Keeping one direction of a positive remainder for a Hulthén potential with exponential terms

(a) A particle in three dimensions has H = −∇² + V with V = −4/(e^r − 1) + e^(−2r) (ħ²/2m = 1). E₀ is its lowest energy. Compare V with a solvable potential, then improve that bound by the Cauchy–Schwarz inequality.
(b) As in (a), with V = −4/(e^r − 1) + 2e^(−2r).
(c) As in (a), with V = −4/(e^r − 1) + 4e^(−2r).

Bounds are rounded outwards (lower ones down, upper ones up). Percentages come from the rounded numbers as printed.

(a) The ground state has no node, so work among s states. On u = rψ, with u(0) = 0, H acts as −u″ + Vu. Put z = 1 − e^(−r) ∈ (0, 1), so that z′ = 1 − z and V = −4/z + 5 − 2z + z².

With the Hulthén potential V₀ = −4/z, H₀ has levels eₙ = −(4 + (n + 1)²)²/(2n + 2)² while (n + 1)² < 4, and a continuum from −4. It has φ = z e^(−3r/2) at energy e₀ = −25/4 and a gap Δ = 9/4 above it. The remainder P = V − V₀ − 4 is nonnegative,
  V − V₀ − 4 = 1 − 2z + z² = (1 − z)² ≥ 0
and dropping it gives E₀ ≥ −25/4 + 4 = −9/4.

Keep instead P ≥ |Pφ⟩⟨Pφ|/⟨P⟩ and H₀ ≥ e₀ + Δ(1 − |φ⟩⟨φ|). Their sum exceeds e₀ by at least the lower eigenvalue δ of a 2 × 2 matrix on the span of φ and Pφ, with trace Δ + ⟨P²⟩/⟨P⟩ and determinant Δ⟨P⟩. Averaging over the normalized φ², ⟨zⁿ⁺¹⟩/⟨zⁿ⟩ = (n + 3)/(n + 6), so ⟨z⟩ = 1/2, ⟨z²⟩ = 2/7, ⟨z³⟩ = 5/28 and ⟨z⁴⟩ = 5/42. Then
  ⟨P⟩ = ⟨1 − 2z + z²⟩ = 1 − 1 + 2/7 = 2/7
  ⟨P²⟩ = ⟨1 − 4z + 6z² − 4z³ + z⁴⟩ = 1 − 2 + 12/7 − 5/7 + 5/42 = 5/42
  trace = 9/4 + (5/42)/(2/7) = 8/3 and determinant = 9/14
so E₀ ≥ −9/4 + δ = −9/4 + 4/3 − √((4/3)² − 9/14) > −1.98200. From above, φ itself gives E₀ ≤ −9/4 + 2/7 = −55/28 < −1.96428.

Take u = (1 − z/6)φ with φ = z e^(−4r/3), so that u′/φ = 1/z − 8/3 + 5z/9. Averaging over the normalized φ², ⟨zⁿ⁺¹⟩/⟨zⁿ⟩ = 3(n + 3)/(3n + 17), so ⟨1/z²⟩ = 77/9, ⟨1/z⟩ = 7/3, ⟨z⟩ = 9/17, ⟨z²⟩ = 27/85, ⟨z³⟩ = 81/391 and ⟨z⁴⟩ = 729/5083. Then
  norm = ⟨1 − z/3 + z²/36⟩ = 1 − 3/17 + 3/340 = 283/340
  kinetic = ⟨1/z² − 16/(3z) + 74/9 − 80z/27 + 25z²/81⟩ = 77/9 − 112/9 + 74/9 − 80/51 + 5/51 = 146/51
  potential = ⟨−4/z + 19/3 − 34z/9 + 65z²/36 − 7z³/18 + z⁴/36⟩ = −28/3 + 19/3 − 2 + 39/68 − 63/782 + 81/20332 = −22889/5083
and E₀ ≤ (146/51 − 22889/5083)/(283/340) < −1.97068.

So −1.98200 ≤ E₀ ≤ −1.97068, a gap of 0.57% of the binding energy. Numerically (uncertified) E₀ ≈ −1.970946. On the same scale the lower bounds −2.25000 and −1.98200 miss it by 14% and 0.56%, and the upper bounds −1.96428 and −1.97068 by 0.34% and 0.013%. The projection recovers 96% of what dropping P lost.

(b) Put z = 1 − e^(−r) ∈ (0, 1), so that z′ = 1 − z and V = −4/z + 6 − 4z + 2z².

With the Hulthén potential V₀ = −4/z, H₀ has levels eₙ = −(4 + (n + 1)²)²/(2n + 2)² while (n + 1)² < 4, and a continuum from −4. It has φ = z e^(−3r/2) at energy e₀ = −25/4 and a gap Δ = 9/4 above it. The remainder P = V − V₀ − 4 is nonnegative,
  V − V₀ − 4 = 2 − 4z + 2z² = 2(1 − z)² ≥ 0
and dropping it gives E₀ ≥ −25/4 + 4 = −9/4.

Averaging over the normalized φ², ⟨zⁿ⁺¹⟩/⟨zⁿ⟩ = (n + 3)/(n + 6), so ⟨z⟩ = 1/2, ⟨z²⟩ = 2/7, ⟨z³⟩ = 5/28 and ⟨z⁴⟩ = 5/42. Then
  ⟨P⟩ = ⟨2 − 4z + 2z²⟩ = 2 − 2 + 4/7 = 4/7
  ⟨P²⟩ = ⟨4 − 16z + 24z² − 16z³ + 4z⁴⟩ = 4 − 8 + 48/7 − 20/7 + 10/21 = 10/21
  trace = 9/4 + (10/21)/(4/7) = 37/12 and determinant = 9/7
so E₀ ≥ −9/4 + δ = −9/4 + 37/24 − √((37/24)² − 9/7) > −1.753. From above, φ itself gives E₀ ≤ −9/4 + 4/7 = −47/28 < −1.678.

Take u = (1 − z/4)φ with φ = z e^(−5r/4), so that u′/φ = 1/z − 11/4 + 13z/16. Averaging over the normalized φ², ⟨zⁿ⁺¹⟩/⟨zⁿ⟩ = 2(n + 3)/(2n + 11), so ⟨1/z²⟩ = 63/8, ⟨1/z⟩ = 9/4, ⟨z⟩ = 6/11, ⟨z²⟩ = 48/143, ⟨z³⟩ = 32/143 and ⟨z⁴⟩ = 384/2431. Then
  norm = ⟨1 − z/2 + z²/16⟩ = 1 − 3/11 + 3/143 = 107/143
  kinetic = ⟨1/z² − 11/(2z) + 147/16 − 143z/32 + 169z²/256⟩ = 63/8 − 99/8 + 147/16 − 39/16 + 39/176 = 435/176
  potential = ⟨−4/z + 8 − 29z/4 + 35z²/8 − 5z³/4 + z⁴/8⟩ = −9 + 8 − 87/22 + 210/143 − 40/143 + 48/2431 = −1401/374
and E₀ ≤ (435/176 − 1401/374)/(107/143) < −1.703.

So −1.753 ≤ E₀ ≤ −1.703, a gap of 2.9% of the binding energy. Numerically (uncertified) E₀ ≈ −1.7060. On the same scale the lower bounds −2.250 and −1.753 miss it by 32% and 2.8%, and the upper bounds −1.678 and −1.703 by 1.6% and 0.18%. The projection recovers 91% of what dropping P lost.

(c) Put z = 1 − e^(−r) ∈ (0, 1), so that z′ = 1 − z and V = −4/z + 8 − 8z + 4z².

With the Hulthén potential V₀ = −4/z, H₀ has levels eₙ = −(4 + (n + 1)²)²/(2n + 2)² while (n + 1)² < 4, and a continuum from −4. It has φ = z e^(−3r/2) at energy e₀ = −25/4 and a gap Δ = 9/4 above it. The remainder P = V − V₀ − 4 is nonnegative,
  V − V₀ − 4 = 4 − 8z + 4z² = 4(1 − z)² ≥ 0
and dropping it gives E₀ ≥ −25/4 + 4 = −9/4.

Averaging over the normalized φ², ⟨zⁿ⁺¹⟩/⟨zⁿ⟩ = (n + 3)/(n + 6), so ⟨z⟩ = 1/2, ⟨z²⟩ = 2/7, ⟨z³⟩ = 5/28 and ⟨z⁴⟩ = 5/42. Then
  ⟨P⟩ = ⟨4 − 8z + 4z²⟩ = 4 − 4 + 8/7 = 8/7
  ⟨P²⟩ = ⟨16 − 64z + 96z² − 64z³ + 16z⁴⟩ = 16 − 32 + 192/7 − 80/7 + 40/21 = 40/21
  trace = 9/4 + (40/21)/(8/7) = 47/12 and determinant = 18/7
so E₀ ≥ −9/4 + δ = −9/4 + 47/24 − √((47/24)² − 18/7) > −1.416. From above, φ itself gives E₀ ≤ −9/4 + 8/7 = −31/28 < −1.107.

Take u = (1 − z/2)φ with φ = z e^(−r), so that u′/φ = 1/z − 3 + 3z/2. Averaging over the normalized φ², ⟨zⁿ⁺¹⟩/⟨zⁿ⟩ = (n + 3)/(n + 5), so ⟨1/z²⟩ = 6, ⟨1/z⟩ = 2, ⟨z⟩ = 3/5, ⟨z²⟩ = 2/5, ⟨z³⟩ = 2/7 and ⟨z⁴⟩ = 3/14. Then
  norm = ⟨1 − z + z²/4⟩ = 1 − 3/5 + 1/10 = 1/2
  kinetic = ⟨1/z² − 6/z + 12 − 9z + 9z²/4⟩ = 6 − 12 + 12 − 27/5 + 9/10 = 3/2
  potential = ⟨−4/z + 12 − 17z + 14z² − 6z³ + z⁴⟩ = −8 + 12 − 51/5 + 28/5 − 12/7 + 3/14 = −21/10
and E₀ ≤ (3/2 − 21/10)/(1/2) = −6/5 = −1.2.

So −1.416 ≤ E₀ ≤ −1.200, a gap of 18% of the binding energy. Numerically (uncertified) E₀ ≈ −1.2236. On the same scale the lower bounds −2.250 and −1.416 miss it by 84% and 16%, and the upper bounds −1.107 and −1.200 by 9.5% and 1.9%. The projection recovers 81% of what dropping P lost.